The best shape of cluster for the Kondo–Hubbard model on the checkerboard lattice at n = 1

Spin-½ electrons move on an infinite two-dimensional lattice with sites A and B in each cell. Each site i also has a localized spin ½, labelled i′. Each cell's bonds, with the far end's cell offset in brackets, are of two types:
  α (sides): A–B, A–B(1,0), B–A(0,1), A–B(1,−1), with t = 1
  β (diagonals): A–A(1,0), B–B(0,1), with t = 0.5
Each site has six bonds.

  H = −Σ_bonds t T_ij + Σ_sites [U d_i + J_K S_i·S_i′],

with T_ij = Σ_σ (c†_iσ c_jσ + h.c.), n_i = n_i↑ + n_i↓, d_i = n_i↑ n_i↓ and S_i the spin at i. Here U = 8 and J_K = 1.5. There is n = 1 electron per site, and e is the ground-state energy per site.

Which of these clusters of four sites gives the highest lower bound on e? Sites are named by position, so B10 is site B of cell (1,0).
  (a) A00 B00 B01 B02
  (b) A00 B00 B01 A10
  (c) A00 B00 B01 A02
  (d) A00 B00 A01 A10
  (e) A02 B10 B11 B12
  (f) A02 B10 B11 A12
  (g) A00 B00 A01 B01
  (h) A01 B01 B10 B11
  (i) A01 B10 A11 B11

Bounds are rounded outwards (lower ones down, upper ones up), and a tiny safety margin can shift even round values. Gaps come from the printed numbers.

Averaging a ground state over the lattice's symmetries keeps its energy and gives equivalent terms equal means. All sites are equivalent. So if a cluster operator h has the same total coefficient, for each type of term, as one cell of H − μ Σ n_i, then 2e − 2μ = ⟨h⟩, which is at least the lowest level λ of h over all sectors of particle number and Sᶻ. Each bound has its own best μ, and a cluster's means refer to a mixture of the lowest states of h with the right density. A cell has four α bonds and two β bonds, so with the sites numbered as listed, equal weights are:
cluster | bonds | shape | weight of a bond (α, β) | of a site
(a) | α 12, β 23 34 | path | 4, 1 | 1/2
(b) | α 12, β 14 23 | path | 4, 1 | 1/2
(c) | α 12 34, β 23 | path | 2, 2 | 1/2
(d) | α 12 23, β 14 | path | 2, 2 | 1/2
(e) | α 13 14, β 23 34 | triangle, one dangling site | 2, 1 | 1/2
(f) | α 13 34, β 14 23 | triangle, one dangling site | 2, 1 | 1/2
(g) | α 12 23 34, β 24 | triangle, one dangling site | 4/3, 2 | 1/2
(h) | α 12 13 14, β 34 | triangle, one dangling site | 4/3, 2 | 1/2
(i) | α 12 14 23 34, β 13 24 | complete graph | 1, 1 | 1/2

Upper bounds come from trial states. Uncorrelated sites, filled at random so as to minimize just the on-site terms, have energy −1.125. A Fermi sea among frozen local spins (hardly any net spin) gives e ≤ −0.8066. Separate strips holding 2/3 of the bonds, in matrix-product states of bond dimension 120, give e ≤ −1.2975. A gap is the distance from a lower bound to −1.2975, relative to the energy −1.125 + 1.2975 = 0.1725 gained over the uncorrelated sites.

Each bound is at its best μ. N lists the particle numbers in one optimal mixture, with uncertified probabilities.
cluster | equal weights | optimized weights | gap | N | seconds
(a) | −3.7542 | −2.7272 | 829% | 3 (0.174), 4 (0.651), 5 (0.174), others (0.001) | 1
(b) | −3.7458 | −2.7166 | 823% | 4 | 0.3
(c) | −2.7299 | −2.7170 | 823% | 4 | 0.2
(d) | −2.5212 | −2.1857 | 515% | 4 | 0.5
(e) | −2.4335 | −1.8876 | 342% | 3 (0.057), 4 (0.886), 5 (0.057) | 1
(f) | −2.4296 | −1.8337 | 311% | 3 (0.07), 4 (0.86), 5 (0.07) | 0.7
(g) | −1.9971 | −1.7885 | 285% | 4 (0.99), others (0.01) | 1
(h) | −1.9715 | −1.7586 | 267% | 3 (0.035), 4 (0.930), 5 (0.035) | 0.4
(i) | −1.6670 | −1.6670 | 214% | 4 | 0.2

Cluster (i) is best either way. Here a cluster with more bonds always gives the better optimized bound. Reweighting helps (b) most, by 1.0292.

The weights of (a), at μ = 4, round to
  h = −4 T_12 − T_23 + 0.47 S_1·S_1′ + 2.53 S_2·S_2′ + 3.96 d_1 + 12.07 d_2 − 0.03 d_3 − 1.98 n_1 − 6.04 n_2 + 0.02 n_3.
With 0, 1, 2, … electrons the lowest levels are about 0.00, −10.03, −13.459, −13.459, −13.459, −13.454, −13.449, −10.02, 0.00. The proved minimum gives e ≥ [−13.4591 + 4 × 2]/2 ≥ −2.7296. A separate certificate, not shown, has less rounded coefficients, and its own minimum over all particle numbers gives −2.7272.

The weights of (h), at μ = 4.89, round to
  h = −0.89 T_12 − 3.11(T_13 + T_14)/2 − T_34 + 2.08 S_1·S_1′ + 0.92(S_3·S_3′ + S_4·S_4′)/2 + 8.73 d_1 − 0.08 d_2 + 7.35(d_3 + d_4)/2 − 4.63 n_1 + 0.05 n_2 − 5.2(n_3 + n_4)/2.
The levels are about 0.00, −7.53, −11.50, −13.300, −13.297, −13.300, −12.36, −10.09, −3.56. The proved minimum gives e ≥ [−13.2997 + 4.89 × 2]/2 ≥ −1.7599. A separate certificate with less rounded coefficients gives −1.7586.

For (i) the weights, at μ = 5.85, round to
  h = −4(T_12 + T_14 + T_23 + T_34)/4 − (T_13 + T_24)/2 + 3(S_1·S_1′ + S_2·S_2′ + S_3·S_3′ + S_4·S_4′)/4 + 16(d_1 + d_2 + d_3 + d_4)/4 − 11.7(n_1 + n_2 + n_3 + n_4)/4.
The levels are about 0.00, −5.74, −10.33, −12.74, −15.034, −14.47, −12.71, −10.33, −7.40. The proved minimum gives e ≥ [−15.0340 + 5.85 × 2]/2 = −1.6670.

The gap 0.3695 of (i) splits among the terms of H by the difference of their uncertified means:
term | coefficient per site | mean in the bound | in the best trial state | part of the gap
T_ij on α bonds | −2 | 0.5640 | 0.1731 | 0.782
T_ij on β bonds | −0.5 | 0.1224 | 0.0495 | 0.036
S_i·S_i′ | 1.5 | −0.5994 | −0.7129 | −0.170
d_i | 8 | 0.0527 | 0.0179 | −0.278

Two shapes can share H, each adding its own λ. Pairing (i) with (h) gives −1.6344, and pairing it with (a), (b), (c), (d), (e), (f) or (g) gains nothing at this precision.

Result: −1.6344 ≤ e ≤ −1.2975, a gap of 195%. The lower bound comes from pairing (i) with (h), by a separate certificate that is not shown.

With J_K and U set to zero, the optimized bounds become (a) −4.1232, (b) −4.1232, (c) −4.1232, (d) −3.5356, (e) −2.8285, (f) −2.8285, (g) −2.8285, (h) −2.5745 and (i) −2.0001, so the lead is unchanged.